A moment bootstrap for the attractive Hubbard model on the trimerized chain at n = 1

Spin-½ electrons move on an infinite one-dimensional lattice with sites A, B and C in each cell. Each cell's bonds, with the far end's cell offset in brackets, are of two types:
  α (in trimers): A–B, B–C, with t = 1
  β (between trimers): C–A(1), with t = 0.7
Each site has two bonds.

  H = −Σ_bonds t T_ij + Σ_sites (U/2) q_i²,

with T_ij = Σ_σ (c†_iσ c_jσ + h.c.) and q_i = n_i − 1. Here U = −1. There is n = 1 electron per site, and e is the ground-state energy per site. Which families of operators raise the lower bound on e most?

Bounds on e are rounded outwards (lower ones down, upper ones up). Gaps and percentages come from the rounded bounds.

For any operators O_a, the matrix ⟨O_a† O_b⟩ is positive semidefinite. The expectation values (moments) of a ground state averaged over the symmetries of H, particle–hole included, obey this. So the least energy of all symmetric moments that do, and that have the given density, is a lower bound, which a sum of squares certifies. Sites are named by position, so B1 is site B of cell 1. The equations of motion
  [c↑(A1), H] = −0.7 c↑(C0) − (n↓(A1) − ½) c↑(A1) − c↑(B1),
  [c↑(B0), H] = −[c↑(A0) + c↑(C0)] − (n↓(B0) − ½) c↑(B0)
suggest which O to try.

Positive density matrices on single bonds, kept throughout, give e ≥ −2.06728. At that optimum the amplitudes g = ⟨c†_i↑ c_j↑⟩ around site A have Σg² = 2 × 0.49524² ≈ 0.491, above Pauli's limit ⟨n↑⟩(1 − ⟨n↑⟩) = 0.500 × 0.500 ≈ 0.250. Operators are taken from windows: those of radius 0 to 4, counted in bonds, around the sites C0 A1 hold 2, 4, 6, 8 and 10 sites. Taking as O every c_i and c†_i in the largest window gives −1.60738. That optimum has Σg² = 0.332² + 0.306² ≈ 0.204. The site is empty, spin up, spin down or doubly occupied with probabilities 0.437, 0.063, 0.063 and 0.437, for which Cauchy–Schwarz allows 0.063(√0.437 + √0.437)² ≈ 0.110, so no state has these moments. Adding b_iσ = (2n_i,−σ − 1)c_iσ gives −1.45602. With windows of radius 0, 1, 2, 3 and 4 this bound is −2.06728, −1.68587, −1.48406, −1.46307 and −1.45602.

Upper bounds come from trial states. Uncorrelated sites, filled at random so as to minimize just the on-site terms, have energy −0.5. A BCS state (on-site pair amplitudes up to 0.06) gives e ≤ −1.40315. Matrix-product states of bond dimension 16, 40 and 100 give e ≤ −1.41759, −1.42168 and −1.42241. A gap is the distance from a lower bound to −1.42241, relative to the energy −0.5 + 1.42241 = 0.92241 gained over the uncorrelated sites.

Each round now tries every remaining family and keeps the best. One-site operators fill the window of radius 4, and the others that of radius 3, which has 7 bonds. Here a pair i, j is a bond; l is two bonds from i; S is the spin. Adjoints and all spin components are included. The 4-site ρ is the density matrix of the sites B0 C0 A1 B1. A ground state also has ⟨[H, O]⟩ = 0, which is tried for number-conserving O of low degree whose equation needs no new moments. Each entry is the rise of the rounded lower bound, in percent of the distance 0.03361 from −1.45602 to the upper bound, and 0 stands for anything under 0.05.
family | new moments at first | round 1 | round 2 | round 3 | round 4 | round 5 | round 6
{n_i, n_i², S_i, c†_i c_j} | 98 | 0 | 0.3 | 0.7 | 0.1 | 0.6 | 0.4
{c_i c_i, c_i c_j} | 34 | 0 | 0.3 | 0.6 | 0 | 0 | 0.1
q_i c_j | 55 | 8.4 | 7.0 | 4.7 | 0.6 | 0.7 | 4.0
S_i c_j | 70 | 12.9 | kept | kept | kept | kept | kept
c†_i c_j c_j | 54 | 5.8 | 6.8 | 3.9 | 0.5 | 1.5 | kept
S_i S_j | 28 | 0 | 0 | 0 | 0 | 0 | 0
q_i q_j | 12 | 0 | 0 | 0 | 0 | 0 | 0
S_i b_j | 70 | 10.0 | 7.6 | 8.5 | kept | kept | kept
q_i b_j | 55 | 6.5 | 2.5 | 2.8 | 0.1 | 0.1 | 0.3
c_i c_l | 20 | 0 | 0 | 0 | 0 | 0 | 0
S_i c_l | 70 | 10.9 | 13.7 | kept | kept | kept | kept
S_i S_l | 26 | 0 | 0 | 0 | 0 | 0 | 0
4-site ρ | 264 | 4.8 | 4.2 | 4.0 | 0.5 | 0.7 | 0.5
⟨[H, O]⟩ = 0 | 0 | 3.2 | 1.7 | 2.1 | 1.7 | kept | kept
Once c†_i c_j c_j is in, the gain from q_i c_j grows from 0.7% to 4.0%. Most of what q_i c_j offered in round 3 is also supplied by S_i b_j.

In the ladder each row adds to those above it. The last columns are some uncertified means at one optimum. Sums and limits use their unrounded values.
added | moments | largest matrix | seconds for this solve alone | lower bound | gap | q_i² on A and C | T_ij on α | T_ij on β | S_i·S_j on α | S_i·S_j on β | Σg² | its Cauchy–Schwarz limit
bonds only | 14 | 4 | <0.1 | −2.06728 | 70% | 0.569 | 1.981 | 1.981 | −0.323 | −0.323 | 0.491 | 0.245
c_i | 21 | 10 | <0.1 | −1.60738 | 20% | 0.874 | 1.327 | 1.225 | −0.094 | −0.088 | 0.204 | 0.110
b_i | 39 | 20 | <0.1 | −1.45602 | 3.6% | 0.646 | 1.322 | 1.106 | −0.201 | −0.166 | 0.186 | 0.229
S_i c_j | 109 | 34 | <0.1 | −1.45170 | 3.2% | 0.630 | 1.321 | 1.123 | −0.130 | −0.091 | 0.188 | 0.233
S_i c_l | 213 | 46 | 0.1 | −1.44708 | 2.7% | 0.610 | 1.320 | 1.137 | −0.133 | −0.094 | 0.190 | 0.238
S_i b_j | 367 | 60 | 0.2 | −1.44421 | 2.4% | 0.601 | 1.325 | 1.134 | −0.136 | −0.095 | 0.190 | 0.240
⟨[H, O]⟩ = 0 | 367 | 60 | 0.2 | −1.44363 | 2.3% | 0.602 | 1.326 | 1.127 | −0.136 | −0.092 | 0.189 | 0.240
c†_i c_j c_j | 490 | 74 | 0.3 | −1.44314 | 2.2% | 0.596 | 1.329 | 1.130 | −0.139 | −0.095 | 0.190 | 0.241
q_i c_j | 633 | 88 | 0.4 | −1.44178 | 2.1% | 0.590 | 1.328 | 1.134 | −0.140 | −0.097 | 0.191 | 0.242
all the others at once | 1278 | 102 | 2 | −1.44160 | 2.1% | 0.589 | 1.329 | 1.134 | −0.140 | −0.097 | 0.191 | 0.242
A spin with two neighbours has Σ_j S_i·S_j ≥ −1. In the row 'b_i', site A holds a spin with probability 0.354, which allows −0.354, yet the sum is −0.367. The later rows respect this to 0.01 at that site.

From the bound −1.44178 after round 6, leaving out c_i costs 0.03929; b_i costs 0.01639; S_i c_j costs 0.00187; c†_i c_j c_j costs 0.00162; S_i c_l costs 0.00156; ⟨[H, O]⟩ = 0 costs 0.00137; q_i c_j costs 0.00136; S_i b_j costs 0.00016.

The gap 0.01919 of the best bound splits among the terms of H by the difference of their uncertified means:
term | coefficient per site | mean in the bound | in the best trial state | part of the gap
q_i² on A and C | −1/3 | 0.58896 | 0.58561 | 0.00112
q_i² on B | −1/6 | 0.57009 | 0.56815 | 0.00032
T_ij on α bonds | −2/3 | 1.32857 | 1.31642 | 0.00810
T_ij on β bonds | −7/30 | 1.13376 | 1.09246 | 0.00964
These approximate parts add up to 0.01918.

Result: −1.44160 ≤ e ≤ −1.42241, a gap of 2.1%. The best mean-field energy found, −1.40315, is too high by 0.01926 to 0.03845.